A lower bound on the ¹D° energy of Cu²³⁺, starting from three moments of the distance between electrons

In Cu²³⁺, N = 6 electrons move around a fixed nucleus of charge Z = 29. In atomic units their nonrelativistic Hamiltonian is H = Σ h_i + Σ 1/r_ij, with h = −½∇² − Z/r and the second sum over the 15 pairs. We bound E, the lowest energy with total spin S = 0, orbital angular momentum L = 2 and odd parity, in the continuum and not just in a basis set. H conserves those and the z components of S and L, so we fix them all. States and levels of H always mean those of this sector. Working is shown rounded, but the final bounds have been verified in interval arithmetic from the exact integrals. Bounds on E are rounded outwards, and the windows between them come from the printed numbers. Some other working uses unrounded values, so its last digits may not match, and a number printed as zero may only be small.

Shells and pairs
The levels of h are −Z²/2n², which is −420.5 for the K shell (1s) and −105.125 for the L shell (2s and 2p). Call everything orthogonal to them external, or X. There h ≥ −Z²/18 = −46.7. The lowest occupation of the shells is K²L⁴, with a one-electron energy of −(3/2)Z² = −1261.5. Its only ¹D° term comes from the configuration 1s² 2s 2p³.

The mean of any function of r₁₂ in a pair state is a combination of the direct and exchange radial integrals F^k and G^k of its k-th Legendre component. For Z = 1 these are:
integral | r₁₂ | 1/r₁₂ | 1/r₁₂²
F⁰(1s,1s) | 35/16 | 5/8 | 2/3
F⁰(1s,2s) | 1007/162 | 17/81 | 0.09007
G⁰(1s,2s) | −896/19683 | 16/729 | 512/10935
F⁰(1s,2p) | 2549/486 | 59/243 | 0.08833
G¹(1s,2p) | −896/2187 | 112/2187 | 256/3645
F⁰(2s,2s) | 2167/256 | 77/512 | 4/105
F⁰(2s,2p) | 2001/256 | 83/512 | 17/420
G¹(2s,2p) | −837/256 | 45/512 | 3/56
F⁰(2p,2p) | 1815/256 | 93/512 | 11/210
F²(2p,2p) | −165/256 | 45/512 | 2/21

They scale as 1/Z, Z and Z². Here are the pair states at Z = 29, with the mean number of pairs that the ¹D° term has in each.
pair | number | integrals | ⟨r₁₂⟩ | ⟨1/r₁₂⟩ | ⟨1/r₁₂²⟩
1s² ¹S | 1 | F⁰ | 0.07543 | 18.12 | 560.7
1s2s ¹S | 1/2 | F⁰ + G⁰ | 0.2128 | 6.723 | 115.1
1s2s ³S | 3/2 | F⁰ − G⁰ | 0.2159 | 5.450 | 36.37
1s2p ¹P° | 3/2 | F⁰ + (1/3)G¹ | 0.1761 | 7.536 | 93.97
1s2p ³P° | 9/2 | F⁰ − (1/3)G¹ | 0.1856 | 6.546 | 54.60
2s² ¹S | 0 | F⁰ | 0.2919 | 4.361 | 32.04
2s2p ¹P° | 3/2 | F⁰ + (1/3)G¹ | 0.2320 | 5.551 | 49.06
2s2p ³P° | 3/2 | F⁰ − (1/3)G¹ | 0.3071 | 3.852 | 19.02
2p² ¹S | 0 | F⁰ + (2/5)F² | 0.2356 | 6.287 | 76.09
2p² ³P | 3/2 | F⁰ − (1/5)F² | 0.2489 | 4.758 | 28.03
2p² ¹D | 3/2 | F⁰ + (1/25)F² | 0.2436 | 5.370 | 47.26
The pairs 2s² ¹S and 2p² ¹S have the same symmetry. The element between them, −G¹(2s,2p)/√3, is 0.06509 for r₁₂ and −1.472 for 1/r₁₂.

The upper bound
Summed over the pairs, the repulsion is 18.12 + (1/2)·6.723 + (3/2)·5.450 + (3/2)·7.536 + (9/2)·6.546 + (3/2)·5.551 + (3/2)·3.852 + (3/2)·4.758 + (3/2)·5.370 = 99.7, so the hydrogenic state has the energy −1161.8. With Z − q in place of Z in its orbitals, it has −(3/2)(Z² − q²) + 3.439(Z − q). That is least at q = 1.15, and gives E ≤ −1163.7. Hydrogenic orbitals with the separate charges 28.6 for 1s, 27.3 for 2s and 26.4 for 2p, made orthogonal in order of n, give E ≤ −1165.1.

A first lower bound
Bazley's inequality says that 1/r₁₂ ≥ Π(Π r₁₂ Π)⁻¹Π for any projector Π on pair states. For each pair we may choose Π according to where the other electrons are, since that commutes with everything that acts on the pair. Take Π to project on the KK, KL or LL pair states, whichever makes the number of K electrons 2. The resulting Hamiltonian conserves the occupation of the shells. With two K electrons, each pair within the K and L shells keeps a repulsion of 1/⟨r₁₂⟩. The exception is 2s² ¹S with 2p² ¹S, whose 2 × 2 matrix has to be inverted. That gives them 3.651 and 4.523, with −1.009 between them. All other pairs keep nothing.

In K²L⁴ the repulsion kept is 13.26 + (1/2)·4.700 + (3/2)·4.631 + (3/2)·5.677 + (9/2)·5.389 + (3/2)·4.311 + (3/2)·3.256 + (3/2)·4.017 + (3/2)·4.105 = 78.9, which gives an energy of −1182.6. In K²L³X, the K and L electrons must have spin 1/2. Of such terms, 1s² 2s² 2p with 1s² 2p³ ²P° keeps the least repulsion, 13.26 + 4.700 + 3·4.631 + (1/2)·5.677 + (3/2)·5.389 + 3.651 + (1/2)·4.311 + (3/2)·3.256 = 53.5 in 1s² 2s² 2p, likewise 58.5 in 1s² 2p³, and −0.8 between them. The lower eigenvalue of that matrix is 53.3. In the same way, each other occupation that occurs in the sector has a floor under its energy.
occupation | one-electron energy ≥ | lowest term | repulsion kept | floor
K²L³X | −1203.1 | 1s² 2s² 2p with 1s² 2p³ ²P° | 53.3 | −1149.8
K²L²X² | −1144.7 | 1s² 2s² with 1s² 2p² ¹S | 35.3 | −1109.4
KL⁵ | −946.1 | – | 0 | −946.1
KL⁴X | −887.7 | – | 0 | −887.7
KL³X² | −829.3 | – | 0 | −829.3
L⁵X | −572.3 | – | 0 | −572.3
L⁴X² | −513.9 | – | 0 | −513.9
Of the remaining occupations that symmetry doesn't rule out, K²LX³ has the lowest floor, −1063.7.
Every floor is higher, so E ≥ −1182.7.

Spending the spare energy
The other occupations have energy to spare, and we can trade it for more repulsion in the lowest one. Write V = 1/r₁₂, W = Π(Π r₁₂ Π)⁻¹Π and Q = 1 − Π. Bazley's inequality loses Δ = ΠVΠ − W. For any operator Y, expanding (1 − r₁₂Y)†V(1 − r₁₂Y) ≥ 0 gives V ≥ Y + Y† − Y†r₁₂Y. With Y = (1 − τ)W + τVΠ, that is V ≥ ΠVΠ − (1 − τ)²Δ + τ(QVΠ + ΠVQ). The last term takes the pair out of Π, and we remove it by completing a square with any κ > 0:
V ≥ ΠVΠ − (1 − τ)²Δ − τ²σ²/κ − κQ, where σ² = ΠV²Π − (ΠVΠ)².
The best τ is Δκ/(Δκ + σ²), which recovers τΔ. In return, a pair that is outside Π now attracts with strength κ. We use this only where the other electrons' shells are those of K²L⁴ less a pair in Π, with its own κ and τ for KK, KL and LL pairs, and keep Bazley's inequality elsewhere.

For example, 1s2p ³P° has Δ = 6.546 − 1/0.1856 = 1.16 and σ² = 54.60 − 6.546² = 11.7. For small κ a class of pairs recovers about κΔ²/σ². Q can be divided as well. Let a pair with both electrons external pay κ′ in place of κ. If σ′² is the share of σ² that comes from such states, then σ²/κ becomes (σ² − σ′²)/κ + σ′²/κ′. Finding σ′² takes further exact integrals, beyond the three moments. Summed over the pairs:
pairs | Δ | σ² | σ′² | Δ²/σ²
KK | 4.87 | 232 | 161 | 0.10
KL | 10.2 | 154 | 56.9 | 0.68
LL | 5.76 | 69.4 | 38.9 | 0.48

Each other occupation pays for every pair whose removal leaves the same shells as removing a pair from K²L⁴. Its spare energy, the height of its floor above −1182.6, has to cover both that payment and the gain in the bound.
occupation | spare energy | payment
K²L³X | 32.9 | 2κ_KL + 3κ_LL
K²L²X² | 73.2 | κ′_LL
KL⁵ | 236.5 | 5κ_KK + 10κ_KL
KL⁴X | 294.9 | κ_KK + 4κ_KL
KL³X² | 353.3 | κ′_KL
L⁵X | 610.3 | 5κ_KK
L⁴X² | 668.7 | κ′_KK

The occupation with the least to spare for each payment is K²L³X. A unit of its spare energy buys at first 0.68/2 = 0.34 from KL pairs or 0.48/3 = 0.16 from LL pairs, if κ′ = κ. It pays nothing for KK pairs, so only the other occupations limit κ_KK. We optimize the prices in several forms, to two digits, and note which occupation has the least left over.
form | κ_KK | κ_KL | κ_LL | κ′_KK | κ′_KL | κ′_LL | least left over | gain
all equal | 5.5 | 5.5 | 5.5 | 5.5 | 5.5 | 5.5 | K²L³X | 5.1
only KK pairs | 46 | 0 | 0 | 46 | 0 | 0 | KL⁵ | 2.4
only KK and KL pairs | 20 | 13 | 0 | 20 | 13 | 0 | KL⁵ | 6.2
only KK and LL pairs | 46 | 0 | 9.3 | 46 | 0 | 9.3 | K²L³X | 4.9
κ′ = κ in each class | 29 | 8.4 | 3.1 | 29 | 8.4 | 3.1 | K²L³X | 6.7
all free | 30 | 7.3 | 2.9 | 650 | 340 | 63 | K²L³X | 9.6

The proof
KK pairs: σ²/κ is 71.0/30 + 161/650 = 2.62, so take τ = 0.65 ≈ 4.87/(4.87 + 2.62). The loss is 0.35²·4.87 + 0.65²·2.62 = 1.70.
KL pairs: σ²/κ is 96.6/7.3 + 56.9/340 = 13.4, so take τ = 0.43 ≈ 10.2/(10.2 + 13.4). The loss is 0.57²·10.2 + 0.43²·13.4 = 5.80.
LL pairs: σ²/κ is 30.4/2.9 + 38.9/63 = 11.1, so take τ = 0.34 ≈ 5.76/(5.76 + 11.1). The loss is 0.66²·5.76 + 0.34²·11.1 = 3.79.
So K²L⁴ keeps a repulsion of 99.7 − 11.3 = 88.4, for an energy of −1173.1. After paying, the lowest other floors are −1149.8 − 2·7.3 − 3·2.9 = −1173.1 for K²L³X, −1109.4 − 63 = −1172.4 for K²L²X² and −829.3 − 340 = −1169.3 for KL³X².

Result
−1173.1 ≤ E ≤ −1165.1. The window of 8.0 is 8.0% of the hydrogenic state's repulsion, where Bazley's inequality alone left 17.6.